Concavity in a coupling for the quantum dimer model on a graph of twelve sites and 23 bonds

The bonds ⟨ij⟩ are 1–2, 1–3, 1–4, 2–4, 2–5, 3–4, 3–6, 4–5, 4–6, 4–7, 5–7, 5–8, 5–9, 6–7, 7–9, 7–10, 8–9, 8–11, 9–10, 9–11, 9–12, 10–12, 11–12. The states are the coverings of all sites by disjoint bonds. Each way of re-pairing two dimers has amplitude −t, and adds v to the energy of the covering that allows it. Bound the lowest eigenvalue E(v) over the whole range given, and at its midpoint the ground-state mean O of dH/dv, which is the number of possible re-pairings.
  (a) t = 1; −4 ≤ v ≤ −2
  (b) t = 1; −4 ≤ v ≤ 0
  (c) t = 2; −4 ≤ v ≤ 2

Bounds are rounded outwards (lower ones down, upper ones up). Percentages come from the rounded numbers as printed.

(a) No off-diagonal element is positive, so by Perron–Frobenius some ground state is nonnegative and has every symmetry. Up to the site permutations (1 11)(2 8)(3 12)(4 9)(6 10) and (1 3)(2 6)(5 7)(8 10)(11 12), the amplitudes (with their weights) are ψ₁ on [1–2 3–4 5–8 6–7 9–10 11–12] (4), ψ₂ on [1–2 3–4 5–8 6–7 9–11 10–12] (2), ψ₃ on [1–2 3–4 5–9 6–7 8–11 10–12] (4), ψ₄ on [1–2 3–6 4–5 7–9 8–11 10–12] (2), ψ₅ on [1–2 3–6 4–5 7–10 8–9 11–12] (4), ψ₆ on [1–3 2–4 5–8 6–7 9–10 11–12] (2). The weight w counts the configurations that share an amplitude. H is symmetric for the squared norm Σ wψ², and ⟨H⟩ = Σ wψ(Hψ)/Σ wψ². On the amplitudes, H acts as
  (Hψ)₁ = 3vψ₁ − ψ₂ − ψ₅ − ψ₆
  (Hψ)₂ = −2ψ₁ + 4vψ₂ − 2ψ₃
  (Hψ)₃ = −ψ₂ + 3vψ₃ − ψ₄ − ψ₅
  (Hψ)₄ = −2ψ₃ + (−1 + 3v)ψ₄
  (Hψ)₅ = −ψ₁ − ψ₃ + 2vψ₅
  (Hψ)₆ = −2ψ₁ + 2vψ₆

For any positive ψ, the lowest level is a weighted average of the entry-by-entry ratios Hψ/ψ, as the overlap of ψ with that nonnegative ground state shows. So the least ratio is a lower bound (Barta). Barta's bound at the two ends:
  at v = −4, ψ = (12, 53, 13, 7, 3, 3) gives Hψ = (−203, −898, −219, −117, −49, −48) and E ≥ −898/53 ≥ −16.95
  at v = −2, ψ = (20, 55, 23, 18, 8, 8) gives Hψ = (−191, −526, −219, −172, −75, −72) and E ≥ −526/55 ≥ −9.57
A minimum of linear functions is concave, so in between E lies above the chord through these bounds: E ≥ −2.19 + 3.69v.

The trial state (4, 14, 4, 3, 1, 1) gives
  E ≤ [−256 − 448 − 288 − 66 − 32 − 16 + (192 + 1568 + 192 + 54 + 8 + 4)v]/(64 + 392 + 64 + 18 + 4 + 2) = (−1106 + 2018v)/544,
so −13.260 ≤ E(−3) ≤ −13.16. The midpoint's ground state is a trial state at both ends, so E(midpoint ± s) ≤ E(midpoint) ± sO. Thus (−9.57 + 13.16) ≤ O ≤ (−13.16 + 16.95), or 3.590 ≤ O ≤ 3.790. Numerically (uncertified) E(−3) ≈ −13.168 and O ≈ 3.701, so the range is 5.4% of |O|.

(b) Now
  (Hψ)₁ = 3vψ₁ − ψ₂ − ψ₅ − ψ₆
  (Hψ)₂ = −2ψ₁ + 4vψ₂ − 2ψ₃
  (Hψ)₃ = −ψ₂ + 3vψ₃ − ψ₄ − ψ₅
  (Hψ)₄ = −2ψ₃ + (−1 + 3v)ψ₄
  (Hψ)₅ = −ψ₁ − ψ₃ + 2vψ₅
  (Hψ)₆ = −2ψ₁ + 2vψ₆

Barta's bound at the two ends:
  at v = −4, ψ = (12, 53, 13, 7, 3, 3) gives Hψ = (−203, −898, −219, −117, −49, −48) and E ≥ −898/53 ≥ −16.95
  at v = 0, ψ = (39, 58, 46, 48, 29, 27) gives Hψ = (−114, −170, −135, −140, −85, −78) and E ≥ −135/46 ≥ −2.94
The chord gives E ≥ −2.94 + 3.5025v.

The trial state (5, 14, 6, 5, 2, 2) gives
  E ≤ [−360 − 616 − 504 − 170 − 88 − 40 + (300 + 1568 + 432 + 150 + 32 + 16)v]/(100 + 392 + 144 + 50 + 16 + 8) = (−1778 + 2498v)/710,
so −9.945 ≤ E(−2) ≤ −9.54. The ends then give (−2.94 + 9.54)/2 ≤ O ≤ (−9.54 + 16.95)/2, or 3.300 ≤ O ≤ 3.705. Numerically E(−2) ≈ −9.543 and O ≈ 3.537, so the range is 11% of |O|.

(c) Now
  (Hψ)₁ = 3vψ₁ − 2ψ₂ − 2ψ₅ − 2ψ₆
  (Hψ)₂ = −4ψ₁ + 4vψ₂ − 4ψ₃
  (Hψ)₃ = −2ψ₂ + 3vψ₃ − 2ψ₄ − 2ψ₅
  (Hψ)₄ = −4ψ₃ + (−2 + 3v)ψ₄
  (Hψ)₅ = −2ψ₁ − 2ψ₃ + 2vψ₅
  (Hψ)₆ = −4ψ₁ + 2vψ₆

Barta's bound at the two ends:
  at v = −4, ψ = (20, 55, 23, 18, 8, 8) gives Hψ = (−382, −1052, −438, −344, −150, −144) and E ≥ −1052/55 ≥ −19.13
  at v = 2, ψ = (1, 1, 1, 1, 1, 1) gives Hψ = (0, 0, 0, 0, 0, 0) and E ≥ 0
The chord gives E ≥ −6.378 + 3.188v, with its left end kept and its slope rounded down.

The trial state (5, 9, 6, 6, 3, 3) gives
  E ≤ [−600 − 792 − 864 − 432 − 264 − 120 + (300 + 648 + 432 + 216 + 72 + 36)v]/(100 + 162 + 144 + 72 + 36 + 18) = (−3072 + 1704v)/532,
so −9.566 ≤ E(−1) ≤ −8.97. The ends then give (8.97)/3 ≤ O ≤ (−8.97 + 19.13)/3, or 2.990 ≤ O ≤ 3.387. Numerically E(−1) ≈ −8.980 and O ≈ 3.189, so the range is 12% of |O|.